Weighted cluster bounds for the periodic Anderson model on the square lattice of coupled ladders at n = 3/2

Spin-½ electrons move on an infinite two-dimensional lattice with sites A and B in each cell. Each site i also has a second orbital, labelled i′. Each cell's bonds, with the far end's cell offset in brackets, are of three types:
  α (in ladders): A–B, with t = 1
  β (in ladders): A–A(0,1), B–B(0,1), with t = 1
  γ (between ladders): B–A(1,0), with t = 0.7
Each site has four bonds.

  H = −Σ_bonds t T_ij + Σ_sites [U₂ d_i′ − v T_ii′],

with T_ij = Σ_σ (c†_iσ c_jσ + h.c.), n_i = n_i↑ + n_i↓ and d_i = n_i↑ n_i↓. Here U₂ = 8 and v = 0.5. There are n = 3/2 electrons per site, or 3 per cell, and e is the ground-state energy per site. How well do clusters of 2 to 4 sites, and stars, bound e from below?

Bounds are rounded outwards (lower ones down, upper ones up), and levels are rounded down unless marked “about”. Unless stated otherwise, gaps and percentages come from the printed numbers.

Single bonds. Sharing each site's terms equally among its bonds writes H as a sum of two-site operators h.
  α, 1 per cell: h = −T_12 − 0.125(T_11′ + T_22′) + 2(d_1′ + d_2′). With N = 0 to 8 electrons the lowest levels are 0, −0.5 − 0.125√17 ≥ −1.0154, −2.0307, −2.0411, −2.0214, −1.0505, −0.0208, 2.5 − 0.125√17 ≥ 1.9846 and 4.
  β, 2 per cell: the same h as α.
  γ, 1 per cell: h = −0.7 T_12 − 0.125(T_11′ + T_22′) + 2(d_1′ + d_2′). The levels are 0, −0.35 − 0.025√221 ≥ −0.7217, −1.4430, −1.4569, −1.4293, −0.7551, −0.0178, 2.65 − 0.025√701 ≥ 1.9880 and 4.
The minima add, so e ≥ [−2.0411 + 2 × (−2.0411) − 1.4569]/2 = −3.7901.

Stars. Give each site its own terms, with μ = 0.1, and half of each of its bonds. Its neighbours then enter through a single orbital 2, with hopping ½√(Σt²).
  Σt² = 3 × 1² + 0.7², so h = −√0.8725 T_12 − 0.5 T_11′ + 8 d_1′ − 0.1(n_1 + n_1′), with lowest levels 0, −1.1222, −2.2214, −2.2074, −1.4465, −0.3316 and 7.6 for N = 0 to 6.
So e ≥ [2 × (−2.2214) + 0.1 × 3]/2 = −2.0714.

Upper bounds come from trial states. Uncorrelated sites, filled at random so as to minimize just the on-site terms, have energy about −0.6182. A Hartree–Fock state in a doubled cell (local spins up to 0.24 per orbital, hardly any net spin) gives e ≤ −1.7610. Separate strips holding 3/4 of the bonds, in matrix-product states of bond dimension 120, give e ≤ −1.7047. A gap is the distance from a lower bound to −1.7610, relative to the energy −0.6182 + 1.7610 = 1.1428 gained over the uncorrelated sites.

Anderson's clusters. Averaging a ground state over the lattice's symmetries keeps its energy and gives equivalent terms equal means. All sites are equivalent. So if a cluster operator h has the same total coefficient, for each type of term, as one cell of H − μ Σ (n_i + n_i′), then 2e − 3μ = ⟨h⟩, which is at least the lowest level λ of h over all sectors of particle number and Sᶻ. Each bound has its own best μ, and a cluster's means refer to a mixture of the lowest states of h with the right density. Several clusters (I, II, …) may share h, and then their λ add. In equal sharing, each of them counts once for every symmetric copy that it has per cell. The table gives the lower bound on e when each total is shared equally, and when the shares are optimized. Sites are named by position, so B10 is site B of cell (1,0).
row | sites | shape | bonds | largest sector | equal weights | optimized | gap | seconds
(a) | A00 B00 A01; B00 B01 A10 | path; path | 1α 1β; 1β 1γ | 400 | −2.9636 | −2.7708 | 88% | 3
(b) | A00 B00 B01 A10 | star | 1α 1β 1γ | 4900 | −2.7687 | −2.5049 | 65% | 130
No row reaches the star bound.

Number the sites as listed, from 1. Row (a) has bonds α 12, β 13 in I and β 12, γ 13 in II. In its certificate, at μ = 0.08, h is the sum over rows of the coefficient times the average of the operators.
operators | equal share | mean at equal shares (uncertified) | optimized coefficient, rounded
T_ii′, total −1:
  I: T_11′ | 1/6 | 0.23 | −0.59
  I: T_22′ | 1/6 | 0.99 | 0
  I: T_33′ | 1/6 | 0.99 | 0
  II: T_11′ | 1/6 | 0.24 | −0.41
  II: T_22′ | 1/6 | 0.85 | 0
  II: T_33′ | 1/6 | 1.16 | 0
T_ij on β bonds, total −2:
  I: T_13 | 1/2 | 1.40 | −1.18
  II: T_12 | 1/2 | 1.60 | −0.82
d_i′, total 16:
  I: d_1′ | 1/6 | 0.00001 | 9.41
  I: d_2′ | 1/6 | 0.001 | 0
  I: d_3′ | 1/6 | 0.001 | 0
  II: d_1′ | 1/6 | 0.0008 | 6.59
  II: d_2′ | 1/6 | 0.0008 | 0
  II: d_3′ | 1/6 | 0.002 | 0
n_i, total −0.16:
  I: n_1 | 1/6 | 0.99 | −0.09
  I: n_2 | 1/6 | 1.08 | 0
  I: n_3 | 1/6 | 1.08 | 0
  II: n_1 | 1/6 | 0.99 | −0.07
  II: n_2 | 1/6 | 1.07 | 0
  II: n_3 | 1/6 | 1.15 | 0
n_i′, total −0.16:
  I: n_1′ | 1/6 | 0.01 | −0.09
  I: n_2′ | 1/6 | 0.42 | 0
  I: n_3′ | 1/6 | 0.42 | 0
  II: n_1′ | 1/6 | 0.92 | −0.07
  II: n_2′ | 1/6 | 0.40 | 0
  II: n_3′ | 1/6 | 0.46 | 0
The terms that leave no choice add −T_12 on I; −0.7 T_13 on II.
With 0, 1, 2, … electrons the lowest levels are about 0.00, −1.71, −3.403, −3.403, −3.403, −3.403, −3.403, −3.403, −3.403, −3.398, −2.03, −0.31, 9.05 on I; 0.00, −1.19, −2.380, −2.382, −2.382, −2.382, −2.382, −2.382, −2.382, −2.382, −1.43, −0.24, 6.31 on II. The proved minima give e ≥ [−3.4033 − 2.3822 + 0.08 × 3]/2 ≥ −2.7728. A separate certificate, not shown, has less rounded coefficients, and its own minima over all particle numbers give −2.7708. Equal weights let ⟨T_33′⟩ in II exceed ⟨T_11′⟩ in I by 0.93, and the optimum brings both to about 0.57.

Reweighting (a) gains 0.1928, or 16% of its gap at equal weights. By the unrounded bounds of separate runs, reweighting only T_ii′ with T_ij gives 83% of that gain, only n_i with n_i′ gives 2% and only d_i′ gives under 1%. Reweighting all but T_ii′ with T_ij gives 2%, all but n_i with n_i′ gives 84% and all but d_i′ gives 95%.

The gap 1.0098 of (a) splits among the terms of H by the difference of their uncertified means:
term | coefficient per site | mean in the bound | in the best trial state | part of the gap
T_ii′ | −0.5 | 0.5708 | 0.7401 | −0.085
T_ij on α bonds | −0.5 | 1.2296 | 0.7431 | 0.243
T_ij on β bonds | −1 | 1.4466 | 0.8567 | 0.590
T_ij on γ bonds | −0.35 | 1.2296 | 0.5196 | 0.249
d_i′ | 8 | 0.0008 | 0.0024 | 0.013

Result: −2.0714 ≤ e ≤ −1.7610, a gap of 27%. The lower bound comes from the stars, as worked above.